Building a superpotential for a Cornell potential with a softened coupling for bottom–charm mesons, one function at a time

In the continuum in three dimensions, H = −0.4∇² + V(r), in GeV and GeV⁻¹, for a reduced mass of 1.25, with V(r) = −0.6(1 − e^(−4r))/r + 0.16r. Bound the lowest level E with ℓ = 0 and with ℓ = 1 by factorizing H. Errors are relative to the kinetic energy.

Bounds are rounded outwards (lower ones down, upper ones up). Errors come from the printed numbers, unless stated otherwise.

For ℓ = 0 and any φ(r), let A = d/dr − 1/r + φ. On reduced radial functions H = 0.4A†A + L, where L = V + 0.4(φ′ + 2φ/r − φ²), so E ≥ inf L (Barta), as A†A ≥ 0. If the solution of Au = 0 has a finite norm and energy, it gives the upper bound ⟨L⟩. Maximizing inf L is a convex problem. Of 32 candidate terms, each step adds the one that does best and can be rounded and proved in interval arithmetic, with near ties going to the shorter formula. A few of the others, picked by rank, are compared with it, using unrounded and uncertified optima. The tables give each step's bounds, L at a few radii, and the time to round and prove the lower bound. Errors are measured from the middle of the node count's interval.

1. Alone, √(1 + r) leaves an error of 9.1%. Using r/√(0.25 + r²) instead would make it 2.4 times as large, and using a constant instead would make it 3.8 times as large. With φ = 0.619√(1 + r), L = −0.6/r − 0.1532644 + 0.0067356r + 0.4952√(1 + r)/r + 0.1238/√(1 + r) + 0.6e^(−4r)/r ≥ 0.052, tightest at r ≈ 0.96 and 6.8. Here u = r exp(−619(1 + r)^(3/2)/1500).
2. Adding e^(−2r) removes 76% of the error. That gain would be 67% as large with r/√(1 + r²), 1.7% with √r and under 1% with 1/r. With φ = 0.6075√(1 + r) − 0.35e^(−2r), L = −0.6/r − 0.1476225 + 0.0123775r + 0.486√(1 + r)/r + 0.1215/√(1 + r) + 0.1701√(1 + r)e^(−2r) − 0.28e^(−2r)/r + 0.28e^(−2r) + 0.6e^(−4r)/r − 0.049e^(−4r) ≥ 0.0752, tightest at r ≈ 0.59 and 2.6. Here u = r exp(−0.405(1 + r)^(3/2) − 0.175e^(−2r)).
3. Adding r/(0.25 + r²) removes 46% of the error. That gain would be 94% as large with r e^(−2r), 40% with √(2 + r) and under 1% with 1/r. With φ = 0.586√(1 + r) − 0.5e^(−2r) + 0.047r/(0.25 + r²), φ′ = 0.293/√(1 + r) + e^(−2r) − 0.188(1 + 2r)(2r − 1)/(1 + 4r²)² and L ≥ 0.0786, tightest at r ≈ 0.42 and 1.7.
4. Adding e^(−0.2r) removes 80% of the error. That gain would be about as large with r/√(25 + r²). With φ = 0.6148√(1 + r) − 0.483e^(−2r) + 0.09r/(0.25 + r²) − 0.0965e^(−0.2r), φ′ = 0.3074/√(1 + r) + 0.966e^(−2r) − 0.36(1 + 2r)(2r − 1)/(1 + 4r²)² + 0.0193e^(−0.2r) and L ≥ 0.08183, tightest at r ≈ 0.66 and 1.8.
5. Adding r e^(−0.25r²) removes 47% of the error. That gain would be 49% as large with r/√(0.25 + r²). With φ = 0.61√(1 + r) − 0.51e^(−2r) + 0.08r/(0.25 + r²) − 0.0616e^(−0.2r) − 0.0131r e^(−0.25r²), φ′ = 0.305/√(1 + r) + 1.02e^(−2r) − 0.32(1 + 2r)(2r − 1)/(1 + 4r²)² + 0.01232e^(−0.2r) + 0.00655(r² − 2)e^(−0.25r²) and L ≥ 0.08222, tightest at r ≈ 0.66 and 1.5.

A validated node count gives 0.082651808 < E < 0.082651810, with a kinetic energy near 0.338.
step | lower | error | upper | error | L(0.2) | L(0.76) | L(1.4) | L(2.3) | L(4) | time
1 | 0.052 | 9.1% | 0.0865 | 1.1% | 1.021 | 0.058 | 0.057 | 0.061 | 0.056 | 10 ms
2 | 0.0752 | 2.2% | 0.08286 | 0.062% | 0.3278 | 0.0777 | 0.0796 | 0.0754 | 0.0781 | 30 ms
3 | 0.0786 | 1.2% | 0.082683 | 0.0092% | 0.1128 | 0.0830 | 0.0796 | 0.0822 | 0.1070 | 50 ms
4 | 0.08183 | 0.24% | 0.08265228 | 0.00014% | 0.08411 | 0.08210 | 0.08231 | 0.08240 | 0.08447 | 80 ms
5 | 0.08222 | 0.13% | 0.08265208 | 0.000080% | 0.08252 | 0.08235 | 0.08228 | 0.08283 | 0.08237 | 0.2 s

Refitting without one term multiplies the final unrounded error by 110 (√(1 + r)), 38 (e^(−2r)), 6.6 (r/(0.25 + r²)), 2.0 (e^(−0.2r)) and 1.9 (r e^(−0.25r²)). At step 5 the dual optimum (uncertified), the lowest-energy distribution that these terms can't rule out, puts probabilities 0.0169, 0.2318, 0.6612 and 0.0901 at r ≈ 0.1978, 0.6320, 1.564 and 3.692. Its ⟨r⟩ ≈ 1.52 and ⟨V⟩ ≈ −0.256 compare with the true 1.52 and −0.255.

For ℓ = 1, L = V + 0.4(φ′ + 4φ/r − φ²).

1. Alone, √(0.5 + r) leaves an error of 3.5%. Using √r instead would make it 1.6 times as large, and using r/√(0.25 + r²) instead would make it 6.1 times as large. With φ = 0.52√(0.5 + r), L = −0.6/r − 0.05408 + 0.05184r + 0.832√(0.5 + r)/r + 0.104/√(0.5 + r) + 0.6e^(−4r)/r ≥ 0.471, tightest at r ≈ 2.3. Here u = r² exp(−26(0.5 + r)^(3/2)/75).
2. Adding r/√(100 + r²) removes 91% of the error. That gain would be 96% as large with e^(−0.1r). With φ = 0.453√(0.5 + r) + 0.495r/√(100 + r²), L = −0.6/r − 0.0410418 + 0.0779164r + 0.7248√(0.5 + r)/r + 0.0906/√(0.5 + r) − 0.179388r√(0.5 + r)/√(100 + r²) + 0.99/√(100 + r²) − 0.09801r²/(100 + r²) − 0.198r²/(100 + r²)^(3/2) + 0.6e^(−4r)/r ≥ 0.4818, tightest at r ≈ 1.4 and 3.2. Here u = r² exp(−0.302(0.5 + r)^(3/2) − 0.495√(100 + r²)).
3. Adding r e^(−0.25r²) removes 32% of the error. That gain would be 59% as large with e^(−2r). With φ = 0.44√(0.5 + r) + 0.573r/√(100 + r²) + 0.0067r e^(−0.25r²), φ′ = 0.22/√(0.5 + r) + 57.3/(100 + r²)^(3/2) + 0.00335(2 − r²)e^(−0.25r²) and L ≥ 0.48214, tightest at r ≈ 1.3, 2.8 and 4.5.

A validated node count gives 0.4828556 < E < 0.4828557, with a kinetic energy near 0.339.
step | lower | error | upper | error | L(0.7) | L(1.6) | L(2.5) | L(3.6) | L(5) | time
1 | 0.471 | 3.5% | 0.48320 | 0.10% | 0.574 | 0.480 | 0.472 | 0.485 | 0.520 | 10 ms
2 | 0.4818 | 0.31% | 0.482874 | 0.0054% | 0.5099 | 0.4820 | 0.4820 | 0.4819 | 0.4844 | 40 ms
3 | 0.48214 | 0.21% | 0.482870 | 0.0042% | 0.5038 | 0.48244 | 0.48218 | 0.48223 | 0.48230 | 60 ms

At step 3 the dual optimum (uncertified), the lowest-energy distribution that these terms can't rule out, puts probabilities 0.230, 0.643 and 0.127 at r ≈ 1.26, 2.65 and 4.63. Its ⟨r⟩ ≈ 2.58 and ⟨V⟩ ≈ 0.142 compare with the true 2.58 and 0.143.

These factorizations alone put the excitation energy between 0.3994 and 0.4007.